Local-energy lower bounds in the singlet M = 0⁻ sector of charges −1, −1, +5 with masses 1, 1, 8 in a plane

Particles 1, 2 and 3 have charges −1, −1, +5 and masses 1, 1, 8, and move in a continuous plane, with 1/r potentials. The first two are identical, with spin ½. With ħ = 1,
H = p₁²/2 + p₂²/2 + p₃²/16 − 5/r₁ − 5/r₂ + 1/r₁₂,
where r₁ and r₂ are measured from particle 3 and p₃ = −p₁ − p₂.
The singlet M = 0⁻ sector has angular momentum 0, odd parity under reflection and symmetry in the positions of 1 and 2. It has no s orbitals, so its continuum starts at E∞ = −4.93827160…, the 2p energy of the pair (1, 3), whose reduced mass is 8/9. Bound the bottom E₁ of its spectrum from below without knowing any higher level, with gaps relative to the binding energy B = E∞ − E₁.

Bounds and the final range are rounded outwards (lower ends down, upper ends up). Gaps come from the printed numbers.

Barta's inequality. Every function of the sector is A times a function of r₁, r₂, r₁₂, with A = x₁y₂ − y₁x₂. Exchange symmetry forces a node on r₁ = r₂. Take φ = N exp(−S) with N = A(r₂² − r₁²), which needn't be normalizable. Writing ψ = φf gives ⟨H⟩ = ∫ |φ|² Σᵢ|∇ᵢf|²/(2mᵢ) + ⟨Hφ/φ⟩, so E₁ is at least the infimum of the local energy Hφ/φ = V + Σᵢ(ΔᵢS − |∇ᵢS|² + 2∇ᵢS·∇ᵢN/N)/(2mᵢ), as the kinetic energy annihilates N. The poles of the potential V cancel if S's slope in each distance is exactly that pair's reduced mass times its attraction, divided by ½ (in a plane) plus the order of N's zero where that pair meets, here (8/9) × 5/1.5 and −0.5 × 1/2.5. That gives S₀ ≈ 2.96296r₁ + 2.96296r₂ − 0.2r₁₂ and, with θᵢ the angle at particle i,
Hφ/φ ≈ −9.92 + 0.59 cos θ₁ + 0.59 cos θ₂ − 1.10 cos θ₃ + (20/3 + 0.740741 cos θ₃)/(r₁ + r₂),
whose last term is positive and vanishes far out. The rest is least on a straight line, since a stationary triangle would need all three cosines' coefficients to share a strict sign. With particle 1, 2 or 3 in the middle it is −11.02, −11.02 or −7.64, so E₁ ≥ −11.1. Dropping the repulsion and p₃² gives −68/9, which is better. From above, 142 Hylleraas terms give E₁ ≤ −6.218654, which sets the scale B ≈ 1.280.

Cubic corrections. Take S = S₀ + P/(ℓ² + r₁² + r₂²) with ℓ = 6, where the cubic P leaves those slopes unchanged wherever two particles meet. Hφ/φ is concave in P, so the best P solves a convex problem. Its terms were dropped one at a time, always the one least missed on a sample of triangles. The table admits them in the reverse order, and gives the best bound so far:
term added | E₁ ≥ | gap/B
(r₁³ + r₂³) | −8.37 | 1.7
(r₁ + r₂)(r₁r₂ − r₁₂²) | −7.93 | 1.3
r₁₂² | −7.4 | 0.92
r₁₂³ | −6.894 | 0.53
(r₁² + r₂²) | −6.644 | 0.33
[r₁r₂(r₁ + r₂ − r₁₂) + r₁₂(r₁² + r₂²)/2] | −6.631 | 0.32
With all the terms, ℓ = 0.5 gives −7.47, ℓ = 1 gives −7.29, ℓ = 3 gives −6.829 and ℓ = 10 gives −6.671.

Certificates. Clearing denominators turns Hφ/φ − E into a polynomial of degree 12, and its Bernstein coefficients are checked to be nonnegative on boxes of size and shape that cover all triangles, however large. With P's coefficients rounded, which can cost a little,
P = −2.1(r₁³ + r₂³) proves E₁ ≥ −8.37;
P = −1.9(r₁³ + r₂³) − 0.19(r₁ + r₂)(r₁r₂ − r₁₂²) proves E₁ ≥ −7.93;
P = −7.05(r₁² + r₂²) + 2.25r₁₂² − 1.7(r₁³ + r₂³) − 0.243r₁₂³ − 0.409(r₁ + r₂)(r₁r₂ − r₁₂²) proves E₁ ≥ −6.648. On a few triangles, the local energy of S₀ compares as follows with that for the last P, whose three parts use the unrounded slopes:
r₁, r₂, r₁₂ | Hφ/φ for S₀ | S's three slopes | V | terms linear in S | quadratic term | Hφ/φ
2, 4, 6 | −6.65 | 2.34, 1.04, 0.339 | −3.58 | 2.03 | −4.64 | −6.19
2, 10, 8 | −10.40 | 2.85, 0.628, 0.285 | −2.875 | 2.723 | −4.448 | −4.600
2, 10, 12 | −7.14 | 3.02, 0.579, 0.277 | −2.92 | 2.68 | −6.18 | −6.42
6, 8, 10 | −8.61 | 1.89, 1.08, 0.437 | −1.36 | 0.56 | −3.72 | −4.52
8, 10, 2 | −10.60 | 1.96, 1.40, −0.0223 | −0.625 | 0.514 | −3.603 | −3.714
12, 16, 20 | −8.85 | 2.10, 1.25, 0.388 | −0.68 | 0.31 | −4.39 | −4.76

What holds the cubic bound down at ℓ = 6. The dual optimum (uncertified) is a distribution over the triangles where Hφ/φ is least, here with r₁ ≤ r₂. Each row merges nearby triangles and shows the heaviest:
weight | r₁, r₂, r₁₂
45% | 0.22, 2.03, 1.81 (flat)
40% | 1.59, 1.58, 3.17 (flat)
10% | 87, 355, 377
5% | infinitely large, as ≈ 0 : 1.00 : 1.00 (flat)
< 1% | all others

Higher degrees. Take S = S₀ + P/(ℓ² + r₁² + r₂²)ⁿ, with P of degree 2n + 1 and ℓ from a coarse scan:
n | coefficients | ℓ | E₁ ≥ | gap/B | seconds
1 | 6 | 6 | −6.631 | 0.32 | 0.3
2 | 23 | 4 | −6.2552 | 0.029 | 3
3 | 55 | 3 | −6.22454 | 0.0046 | 10
4 | 106 | 3 | −6.219569 | 7.1e-4 | 40
So −6.219569 ≤ E₁ ≤ −6.218654. The binding energy lies between 1.280382 and 1.281298.